A ground-state bootstrap for a spin-½ chain with YXY, XZ and ZZ terms

Each site n ∈ ℤ has a spin ½, with Pauli matrices Xₙ, Yₙ, Zₙ, and

H = Σₙ [−YₙXₙ₊₁Yₙ₊₂ − XₙZₙ₊₁ − 0.25 ZₙZₙ₊₁].

Without a trial state, bound ⟨XₙZₙ₊₂⟩ and the energy per site, e, in every translation-invariant ground state.

Bounds are rounded outwards (lower ones down, upper ones up). Widths and percentages come from the printed bounds.

A ground state is stationary and no local operator A can lower its energy, so ⟨[H, A]⟩ = 0 and ⟨A†[H, A]⟩ ≥ 0. Here

[H, Xₙ] = 2i(−Xₙ₋₁Yₙ − 0.25Zₙ₋₁Yₙ − 0.25YₙZₙ₊₁ + Yₙ₋₂Xₙ₋₁Zₙ + ZₙXₙ₊₁Yₙ₊₂),
[H, Yₙ] = 2i(Xₙ₋₁Xₙ + 0.25Zₙ₋₁Xₙ + 0.25XₙZₙ₊₁ − ZₙZₙ₊₁ − Yₙ₋₁ZₙYₙ₊₁),
[H, Zₙ] = 2i(YₙZₙ₊₁ − Yₙ₋₂Xₙ₋₁Xₙ + Yₙ₋₁YₙYₙ₊₁ − XₙXₙ₊₁Yₙ₊₂).

A semidefinite program over locally translation-invariant density matrices on four spins gives only ⟨XₙZₙ₊₂⟩ ≥ −1. Each line adds one equation, or the real part of one inequality, rescaled and with its strings translated to the origin. It was picked for its gain and brevity, from up to 12 violated ones tried at that step. Its value at the previous optimum and the program's new bound follow. Any last steps that gained almost nothing are left out.
- A = Z₂ + 2iX₁Y₂ + 2iY₁X₂: ⟨17X₁Z₂ + 4Z₁Z₂ + 12X₁Z₃ + 4Z₁Z₃ + 11Y₁X₂Y₃ − 4Y₁X₃Y₄⟩ ≥ 0 (was −12.00), and now ⟨XₙZₙ₊₂⟩ ≥ −0.796.
- A = Y₁: ⟨4X₁X₂ + X₁Z₂ + Z₁X₂ − 4Z₁Z₂ − 4Y₁Z₂Y₃⟩ = 0 (was 0.90), and now ⟨XₙZₙ₊₂⟩ ≥ −0.793.
- A = X₂ + 2iX₁Y₂ + 2iY₁X₂: ⟨4X₁X₂ − 35X₁Z₂ + Z₁X₂ − 5Z₁Z₂ − 14X₁Z₃ − 8Z₁Z₃ − 20Y₁X₂Y₃ + 4Y₁Z₂Y₃⟩ ≤ −8 (was −6.31), and now ⟨XₙZₙ₊₂⟩ ≥ −0.786.

Starting afresh from ⟨XₙZₙ₊₂⟩ ≤ 1:
- A = 2Y₁ − iX₁Z₂ + iZ₁Z₂: ⟨4X₁X₂ + 49X₁Z₂ + Z₁X₂ + 14Z₁Z₂ − 16X₁Z₃ − 4Z₁Z₃ + 36Y₁X₂Y₃ − 16Y₁Y₂X₃ − 4Y₁Z₂Y₃⟩ ≥ 20 (was −16.00), and now ⟨XₙZₙ₊₂⟩ ≤ 0.796.
- A = Y₁X₂: ⟨4X₁X₂X₃ − Y₁Y₂Z₃ + Z₁X₂X₃ + 4Y₁Z₂X₃Y₄⟩ = 0 (was 1.57), and now ⟨XₙZₙ₊₂⟩ ≤ 0.785.
- A = Y₁Y₂Y₃: ⟨4Z₁ + 4Y₁Z₂Y₄ + 4Y₁Z₃Y₄ − 4X₁X₂Y₃Y₄ − Y₁Y₂X₃Z₄ + 4Y₁Y₂Z₃Z₄ − Z₁X₂Y₃Y₄⟩ = 0 (was 0.97), and now ⟨XₙZₙ₊₂⟩ ≤ 0.781.

Starting afresh from e ≤ 1.257:
- A = Z₁ − iY₁Z₂: ⟨8X₁Z₂ + Z₁Z₂ + 10Y₁X₂Y₃ + 4Z₁Y₂Y₃⟩ ≥ 4 (was −12.94), and now e ≤ −0.026.
- A = X₂ + iX₁Y₂: ⟨8X₁Z₂ + 2Z₁Z₂ − X₁Z₃ + 6Y₁X₂Y₃⟩ ≥ 4 (was −1.15), and now e ≤ −0.401.
- A = Y₁Y₂ + 3Z₁X₂: ⟨4X₁Z₂ + 10Z₁Z₂ + 3X₁Z₃ + 58Y₁X₂Y₃ − 12Z₁Y₂Y₃⟩ ≥ 0 (was −12.47), and now e ≤ −0.418.

The state may be averaged over complex conjugation and over the Pauli strings that commute with H, which settles many equations. With the remaining ones that fit the window (for single strings A within it), and the inequalities of all A on k adjacent spins, the bounds are as follows. Widths are those of e, relative to the estimate |e| ≈ 1.17841 from the trial state below.

spins | k | equations | ⟨XₙZₙ₊₂⟩ | e | width / |e| | time
3 | 1 | 1 | −1 to 1 | −1.514 to 0.001 | 129% | 0.06 s
4 | 2 | 6 | −0.738 to 0.742 | −1.257 to −0.512 | 63% | 0.1 s
5 | 3 | 28 | −0.372 to 0.480 | −1.2063 to −0.747 | 39% | 1 s
6 | 3 | 120 | −0.308 to 0.422 | −1.191 to −0.765 | 36% | 26 s

A matrix-product state of bond dimension 32 has ⟨XₙZₙ₊₂⟩ = 0.0576 and proves e ≤ −1.17841. On five spins:

conditions | ⟨XₙZₙ₊₂⟩
equations only | −0.702 to 0.695
equations, k = 1 | −0.702 to 0.694
equations, k = 2 | −0.574 to 0.564
equations, k = 3 | −0.372 to 0.480
e ≤ −1.17841 only | −0.115 to 0.319
equations, k = 3, e ≤ −1.17841 | −0.094 to 0.250

The interval from commutators, of width 0.852, is 2.0 times wider than the one from the trial energy, of width 0.434. On five spins positivity alone gives e ≥ −1.2108, and commutators raise that to −1.2063, closing about 14% of its gap to −1.17841. Without a trial state, the best bounds are −0.308 ≤ ⟨XₙZₙ₊₂⟩ ≤ 0.422 and −1.191 ≤ e ≤ −0.765. They come from the first table's row for six spins. The programs' certificates are not printed.